A ring of 25 squares around 2/5 of a flux quantum

A · · · · · ·
B C · · · · ·
D E F G H · ·
I J K L M N O
P Q ○ R S T ·
U V W X Y · ·

A flux f = 2/5 threads the hole ○, and the lettered unit squares are field-free, with Neumann walls. Bound the lowest eigenvalue λ₁ of the continuum magnetic Laplacian.

Bounds, including those on the difference between two levels, are rounded outwards (lower ones down, upper ones up). Gaps and that difference come from the printed bounds.

For an upper bound, let ψ have constant modulus, and let its phase change only across the strips from the hole to the outside: W of length 1; FK and PQ of length 2; RST of length 3. They add like resistors, to Σ1/length = 7/3, so λ₁ ≤ (4π/5)²/(25×7/3) ≤ 0.109.

From below, split ψ into its means on the squares and a remainder, which costs at least π². That gives 1/λ₁ ≤ 1/a + 1/π², where a is the lowest level of the squares' graph Laplacian, with the phase 4π/5 on VW. Less 0.0367, that matrix has these Gaussian pivots:

square | neighbours | diagonal | pivot
A | B | 0.9633 | 0.963
B | A C D | 2.9633 | 1.925
C | B E | 1.9633 | 1.444
D | B E I | 2.9633 | 2.257
E | C D F J | 3.9633 | 2.452
F | E G K | 2.9633 | 2.555
G | F H L | 2.9633 | 2.572
H | G M | 1.9633 | 1.574
I | D J P | 2.9633 | 2.344
J | E I K Q | 3.9633 | 2.765
K | F J L | 2.9633 | 1.924
L | G K M R | 3.9633 | 2.676
M | H L N S | 3.9633 | 2.661
N | M O T | 2.9633 | 2.587
O | N | 0.9633 | 0.577
P | I Q U | 2.9633 | 2.349
Q | J P V | 2.9633 | 1.699
R | L S X | 2.9633 | 2.434
S | M R T Y | 3.9633 | 2.836
T | N S | 1.9633 | 0.694
U | P V | 1.9633 | 1.320
V | Q U W | 2.9633 | 0.926
W | V X | 1.9633 | 0.884
X | R W Y | 2.9633 | 1.550
Y | S X | 1.9633 | 0.00064

All 25 are positive, so a > 0.0367 and λ₁ ≥ 0.0365. On Crouzeix–Raviart triangles of diameter h:

h | edges | Liu's bound | linear Ritz | gap/Ritz | time
1 | 165 | 0.0396 | 0.0488 | 19% | 10 ms
1/2 | 630 | 0.0419 | 0.0457 | 8.3% | 30 ms
1/4 | 2460 | 0.0429 | 0.0445 | 3.6% | 50 ms
1/8 | 9720 | 0.04340 | 0.04398 | 1.3% | 0.3 s

Given Liu's bound on a higher level, Lehmann–Goerisch with quartic elements encloses two.

f | graph bound | given | λ₁ | λ₂ | strips' bound
1/10 | 0.00274 | λ₃ ≥ 0.369 | 0.003308 to 0.003310 | 0.1831 to 0.1832 | 3π²/4375 ≤ 0.00677
1/5 | 0.0106 | λ₃ ≥ 0.37 | 0.01287 to 0.01288 | 0.1689 to 0.1690 | 12π²/4375 ≤ 0.0271
3/10 | 0.0228 | λ₃ ≥ 0.372 | 0.02743 to 0.02745 | 0.1488 to 0.1489 | 27π²/4375 ≤ 0.0610
2/5 | 0.0365 | λ₃ ≥ 0.374 | 0.04368 to 0.04369 | 0.1283 to 0.1284 | 48π²/4375 ≤ 0.109
9/20 | 0.0418 | λ₃ ≥ 0.374 | 0.04991 to 0.04992 | 0.1209 to 0.1210 | 243π²/17500 ≤ 0.138
1/2 | 0.0439 | λ₃ ≥ 0.374 | 0.05237 to 0.05238 | 0.1180 to 0.1181 | 3π²/175 ≤ 0.170

At f = 1/2 they avoid crossing by 0.0656 to 0.0658, and the lower quartic state has these probabilities, in percent and uncertified:

6.9   ·   ·   ·   ·   ·   ·
6.3 6.1   ·   ·   ·   ·   ·
5.3 5.3 5.1 5.0 5.1   ·   ·
4.0 4.0 4.4 4.4 4.6 5.0 5.4
2.7 2.2   ○ 2.9 3.7 4.5   ·
1.8 0.9 0.2 1.5 2.7   ·   ·